A Delsarte–Yudin test of the tensor product of simplices with 4 and 8 vertices as a ground state of 1/r² on S²⁰

N = 32 classical particles lie on the unit sphere in ℝ²¹, and r is the chord between two. The energy E sums 1/r² over all 496 pairs, and E₀ is its minimum. The candidate is the tensor products of unit vectors to the vertices of regular simplices of 4 and 8 points.

Bounds are rounded outwards (lower ones down, upper ones up). Unlike other decimals, differences from a bound (also as percentages) use its printed value.

Inner products multiply. Changing a factor contributes −1/3 and −1/7 respectively, in 3 and 7 ways.

With t = x·y = 1 − r²/2, a pair has f(t) = 1/(2 − 2t). The zonal polynomials of S²⁰ are P₁ = t, P₂ = (21t² − 1)/20, P₃ = (23t³ − 3t)/20, P₄ = (575t⁴ − 138t² + 3)/440, P₅ = (135t⁵ − 50t³ + 3t)/88, … Decimals are calculated from unrounded values, and then rounded.
t | partners n | f | P₂ | P₃ | P₄ | P₅
−1/3 | 3 | 3/8 | 1/15 | 1/135 | −53/4455 | 1/297
−1/7 | 7 | 7/16 | −1/35 | 31/1715 | 127/132055 | −611/184877
1/21 | 21 | 21/40 | −1/21 | −65/9261 | 1189/194481 | 709/453789
So E/N = ½ Σ n f = 1217/160. The candidate's structure factors S_k = 1 + Σ n P_k are S₁ = 0, S₂ = 0, S₃ = 736/735, S₄ = 16000/14553, S₅ = 80800/79233, so it's a 2-design. Any configuration's S_k are sums of squares, and for h = Σ c_k P_k,
2E/N = 32c₀ − h(1) + Σ n (f − h) + Σ_(k≥1) c_k S_k.
A bound needs h ≤ f and c₁, c₂, … ≥ 0.

Interpolating f at its own −1/3, −1/3, −1/7, −1/7, 1/21, 1/21 gives Newton coefficients 3/8, 9/32, 63/256, 441/2048, 9261/40960, 194481/819200, and h = 0.526563 + 0.570959 P₁ + (73893/128000) P₂ + (59829/117760) P₃ + 0.337378 P₄ + (79233/512000) P₅. It proves E₀/N ≥ 7.0875, and misses the candidate by (c₃S₃ + c₄S₄ + c₅S₅)/2 ≈ 0.519.

In an ideal 2-design, the 31 partners would have Σt = −1, Σt² = 11/21. Radau quadrature puts them at −1 and the root of 63t + 1, with weights 0.52, 30.48. The divided differences of f at −1, −1/63, −1/63 are
order 0: 1/4, 63/128, 63/128
order 1: 63/256, 3969/8192
order 2: 3969/16384
Newton's products expand as
t + 1 = 1 + P₁
(t + 1)(t + 1/63) = 4/63 + (64/63) P₁ + (20/21) P₂
So h = 2095/4096 + (63/128) P₁ + (945/4096) P₂. The slack f − h = (3969/16384)(t + 1)(t + 1/63)²/(1 − t) is nonnegative on [−1, 1). Hence E₀/N ≥ (32c₀ − h(1))/2 = (32 × 2095/4096 − 79/64)/2, and
7.5664 ≤ E₀/N ≤ 7.6063.

These bounds differ by 0.0399, which is 7.0% of the 0.574 saved over random positions. Of the slack, 46.0% comes from t = −1/3, 25.7% from t = −1/7 and 28.3% from t = 1/21. The candidate is not a ground state: numerical descent reaches a verified E/N ≤ 7.5860, which is below the candidate's E/N by 0.0203, or 51% of the gap. So 7.5664 ≤ E₀/N ≤ 7.5860.

Lower degrees give 7.507 (degree 1, contacts at −0.032).